A moment bootstrap for the extended Hubbard model on the diamond lattice at n = 1/2

Spin-½ electrons move on an infinite three-dimensional lattice with sites A and B in each cell. Each cell's bonds, with the far end's cell offset in brackets, are A–B, B–A(1,0,0), B–A(0,1,0), B–A(0,0,1). Each site has four bonds.

  H = Σ_bonds [−t T_ij + V n_i n_j] + Σ_sites U d_i,

with T_ij = Σ_σ (c†_iσ c_jσ + h.c.), n_i = n_i↑ + n_i↓ and d_i = n_i↑ n_i↓. Here t = 1, V = −0.5 and U = 6. There are n = 1/2 electrons per site, or 1 per cell, and e is the ground-state energy per site. Which families of operators raise the lower bound on e most?

Bounds on e are rounded outwards (lower ones down, upper ones up), and a tiny safety margin can shift even round values. Gaps and percentages come from the rounded bounds.

For any operators O_a, the matrix ⟨O_a† O_b⟩ is positive semidefinite. The expectation values (moments) of a ground state averaged over the symmetries of H obey this. So the least energy of all symmetric moments that do, and that have the given density, is a lower bound, which a sum of squares certifies. Sites are named by position, so B100 is site B of cell (1,0,0). The equation of motion
  [c↑(A111), H] = −[c↑(B011) + c↑(B101) + c↑(B110) + c↑(B111)] + 6 n↓(A111) c↑(A111) − 0.5 [n(B011) + n(B101) + n(B110) + n(B111)] c↑(A111)
suggests which O to try.

Positive density matrices on single bonds, kept throughout, give e ≥ −2.0001. At that optimum the amplitudes g = ⟨c†_i↑ c_j↑⟩ around a site have Σg² = 4 × 0.250² ≈ 0.250, above Pauli's limit ⟨n↑⟩(1 − ⟨n↑⟩) = 0.250 × 0.750 ≈ 0.188. Operators are taken from windows: those of radius 0 to 2, counted in bonds, around the sites A000 B000 A001 A010 hold 4, 14 and 38 sites. Taking as O every c_i and c†_i in the largest window gives −1.5864. That optimum has Σg² = 4 × 0.167² ≈ 0.112. The site is empty, spin up, spin down or doubly occupied with probabilities 0.521, 0.229, 0.229 and 0.021, for which Cauchy–Schwarz allows 0.229(√0.521 + √0.021)² ≈ 0.172. Adding b_iσ = (2n_i,−σ − 1)c_iσ gives −1.4561. With windows of radius 0, 1 and 2 this bound is −1.8930, −1.4955 and −1.4561.

Upper bounds come from trial states. Uncorrelated sites, filled at random so as to minimize just the on-site terms, have energy −0.25. A Hartree–Fock state (local spins up to 0.20, a net spin of 0.20 per site) gives e ≤ −1.1137. Separate rods holding 3/4 of the bonds, in matrix-product states of bond dimension 50, give e ≤ −1.0518. A gap is the distance from a lower bound to −1.1137, relative to the energy −0.25 + 1.1137 = 0.8637 gained over the uncorrelated sites.

Each round now tries every remaining family and keeps the best. One-site operators fill the window of radius 2, and the others that of radius 1, which has 13 bonds. Here a pair i, j is a bond; l is two bonds from i; ñ_i = n_i − 1; S is the spin. Adjoints and all spin components are included. The 4-site ρ is the density matrix of the sites A000 B000 A001 A010. A ground state also has ⟨[H, O]⟩ = 0, which is tried for number-conserving O of low degree whose equation needs no new moments. Each entry is the rise of the rounded lower bound, in percent of the distance 0.3424 from −1.4561 to the upper bound, and 0 stands for anything under 0.05.
family | new moments at first | round 1 | round 2 | round 3 | round 4 | round 5 | round 6
{n_i, n_i², S_i, c†_i c_j} | 132 | 1.6 | 0.8 | 0.6 | 0.6 | 0.6 | 0.6
{c_i c_i, c_i c_j} | 43 | 0 | 0 | 0 | 0 | 0 | 0
ñ_i c_j | 78 | 15.8 | kept | kept | kept | kept | kept
S_i c_j | 96 | 7.8 | 6.9 | kept | kept | kept | kept
c†_i c_j c_j | 78 | 2.5 | 0.8 | 1.1 | 0.8 | 0.6 | 0.4
S_i S_j | 20 | 0 | 0 | 0 | 0 | 0 | 0
S_i b_j | 96 | 5.7 | 1.7 | 1.6 | kept | kept | kept
c_i c_l | 64 | 0 | 0 | 0 | 0 | 0 | 0
S_i c_l | 299 | 0.1 | 0.5 | 1.3 | 1.4 | kept | kept
S_i S_l | 86 | 0 | 0 | 0 | 0 | 0 | 0
4-site ρ | 195 | 8.5 | 1.1 | 1.1 | 0.6 | 0.8 | kept
⟨[H, O]⟩ = 0 | 0 | no equations | 0 | 0 | 0 | 0 | 0
Once S_i c_j is in, the gain from S_i c_l grows from 0.5% to 1.3%. Most of what 4-site ρ offered in round 1 is also supplied by ñ_i c_j. Most of what S_i b_j offered in round 1 is also supplied by ñ_i c_j.

In the ladder each row adds to those above it. The last columns are some uncertified means at one optimum. Sums and limits use their unrounded values.
added | moments | largest matrix | seconds for this solve alone | lower bound | gap | d_i | T_ij | n_i n_j | S_i·S_j | Σg² | its Cauchy–Schwarz limit
bonds only | 10 | 4 | <0.1 | −2.0001 | 103% | 0.000 | 1.000 | 0.000 | 0.000 | 0.250 | 0.125
c_i | 25 | 38 | <0.1 | −1.5864 | 55% | 0.021 | 0.669 | 0.372 | −0.279 | 0.112 | 0.172
b_i | 58 | 76 | 0.1 | −1.4561 | 40% | 0.019 | 0.641 | 0.286 | −0.171 | 0.103 | 0.170
ñ_i c_j | 136 | 102 | 0.3 | −1.4019 | 33% | 0.010 | 0.615 | 0.229 | −0.089 | 0.095 | 0.158
S_i c_j | 258 | 128 | 0.8 | −1.3782 | 31% | 0.015 | 0.612 | 0.242 | −0.048 | 0.094 | 0.165
S_i b_j | 430 | 154 | 2 | −1.3728 | 30% | 0.016 | 0.614 | 0.239 | −0.047 | 0.094 | 0.167
S_i c_l | 1027 | 214 | 10 | −1.3680 | 29% | 0.016 | 0.614 | 0.239 | −0.049 | 0.094 | 0.168
4-site ρ | 1185 | 214 | 14 | −1.3653 | 29% | 0.016 | 0.614 | 0.235 | −0.049 | 0.094 | 0.167
{n_i, n_i², S_i, c†_i c_j} | 1300 | 214 | 14 | −1.3631 | 29% | 0.016 | 0.615 | 0.232 | −0.049 | 0.094 | 0.167
all the others at once | 1913 | 240 | 18 | −1.3616 | 29% | 0.017 | 0.617 | 0.231 | −0.049 | 0.095 | 0.168
A spin with four neighbours has Σ_j S_i·S_j ≥ −1.5. In the row 'c_i', a site holds a spin with probability 0.458, which allows −0.687, yet the sum is −1.117. The later rows respect this to 0.01.

From the bound −1.3631 after round 6, leaving out c_i costs 0.0865; b_i costs 0.0439; S_i c_j costs 0.0219; ñ_i c_j costs 0.0156; S_i c_l costs 0.0049; S_i b_j costs 0.0044; 4-site ρ costs 0.0027; {n_i, n_i², S_i, c†_i c_j} costs 0.0022.

The gap 0.2479 of the best bound splits among the terms of H by the difference of their uncertified means:
term | coefficient per site | mean in the bound | in the best trial state | part of the gap
d_i | 6 | 0.01723 | 0.02229 | 0.030
T_ij | −2 | 0.61716 | 0.52372 | 0.187
n_i n_j | −1 | 0.23060 | 0.19999 | 0.031

Result: −1.3616 ≤ e ≤ −1.1137, a gap of 29%.